Replacing the long-range repulsion in acrylamide by a short-range lower bound

The molecule is C₃H₅NO, with the SMILES C=CC(N)=O. Its five heavy atoms, numbered in that order, have one π orbital each, and the four bonds are 1–2–3–4 and 3–5. The Hamiltonian is H = −t Σ hᵢⱼ + Σ εᵢnᵢ + U Σ nᵢ↑nᵢ↓ + Σ Vᵢⱼ(nᵢ − zᵢ)(nⱼ − zⱼ), where hᵢⱼ = Σσ (c†ᵢσ cⱼσ + h.c.) hops along a bond. Here t = 2.4 eV and U = 8 eV. The site energy εᵢ is −8 eV on nitrogen 4, −4 eV on oxygen 5, and 0 elsewhere. The core charge zᵢ is 2 on atom 4, and 1 elsewhere. The geometry is idealized as flat, with bonds of 1.4 Å and 120° angles; 1–2–3–5 is trans. The last sum has each pair of atoms once. At r Å apart, Vᵢⱼ is the screened form U/(2√(1 + 0.6117r²)) rounded to 0.01 eV, which at the shortest distances gives 2.70 eV at 1.40 Å, 1.87 eV at 2.42 Å and 1.66 eV at 2.80 Å.

E₀ is the lowest energy of this finite Pariser–Parr–Pople model with six π electrons. How much of the repulsion can a short-range model keep, while staying below it as an operator?

Bounds are rounded outwards (lower ones down, upper ones up), and the uniform repulsion W is rounded down. Errors come from the printed numbers.

Up to one-body terms the repulsion is ½Σᵢⱼ Vᵢⱼnᵢnⱼ, with Vᵢᵢ = U. Its rows are:
atom 1: 8.00, 2.70, 1.87, 1.66, 1.31
atom 2: 2.70, 8.00, 2.70, 1.87, 1.87
atom 3: 1.87, 2.70, 8.00, 2.70, 2.70
atom 4: 1.66, 1.87, 2.70, 8.00, 1.87
atom 5: 1.31, 1.87, 2.70, 1.87, 8.00

Put xᵢ = nᵢ − ρᵢ, with ρ = (0.96, 0.98, 0.78, 1.78, 1.5) rounded from the density of H's numerical ground state, so that Σxᵢ = 0; all eigenvalues below are on such neutral vectors. If V − W is positive semidefinite on them, dropping ½x·(V − W)x can only lower the energy. This is Onsager's argument, and it leaves the repulsion W and a one-body potential. The simpler model's ground state, tried in the full H, also gives an upper bound. A uniform on-site W can be as large as V's least eigenvalue, 4.768 eV, whose charge pattern is (0.29, −0.51, 0.73, −0.29, −0.22). With W = 4.76 eV, the dropped term's mean in H's numerical ground state is spread over V's eigenvectors as follows.

eigenvalue v | ⟨x²⟩ along it | ½(v − 4.76)⟨x²⟩
4.768 | 0.5530 | 0.002
5.410 | 0.5001 | 0.163
6.130 | 0.2709 | 0.186
7.192 | 0.1129 | 0.137

A small semidefinite program then chooses, for each of two ranges, a W that is positive semidefinite on neutral vectors and makes that mean nearly least, and V − W ⪰ 0 is checked exactly after rounding. The table has each entry where some W isn't 0.

atom or pair | V | W on-site | W up to one bond
1 | 8.00 | 5.18 | 6.96
2 | 8.00 | 4.86 | 6.16
3 | 8.00 | 4.18 | 5.16
4 | 8.00 | 5.71 | 5.68
5 | 8.00 | 6.28 | 6.08
1–2 | 2.70 | 0 | 1.40
2–3 | 2.70 | 0 | 0.38
3–4 | 2.70 | 0 | 0.24
3–5 | 2.70 | 0 | 0.35

Each interacting model's energy is certified by Cholesky factorization in every spin sector, in about 0.04 s. The best determinant found, which breaks spin symmetry with |n↑ − n↓| up to 0.37, gives −19.653 eV, which is 0.841 eV above the last row's upper bound. Errors are measured from that bound, as shares of this correlation energy.

W | largest eigenvalue of V − W | dropped term's mean in H's state | Σ⟨nᵢ↑nᵢ↓⟩ in the simpler model | E₀ ≥ | E₀ ≤ | lower bound's error
none (Hartree) | 7.19 | 3.907 | 1.89 | −25.397 | −19.133 | 583%
uniform on-site | 2.43 | 0.488 | 1.69 | −21.003 | −20.471 | 61%
on-site | 1.98 | 0.220 | 1.69 | −20.726 | −20.480 | 28%
up to one bond | 0.39 | 0.071 | 1.67 | −20.567 | −20.493 | 8.7%
all of V | 0.00 | 0.000 | 1.67 | −20.495 | −20.494 | –

Cutting V off in the fluctuations x, while keeping the one-body potential, isn't safe. Taking U alone or U and the bonds' Vᵢⱼ as W leaves least eigenvalues of −3.23 and −2.98 eV in V − W, and gives energies of about −18.819 and −20.370 eV, both above E₀.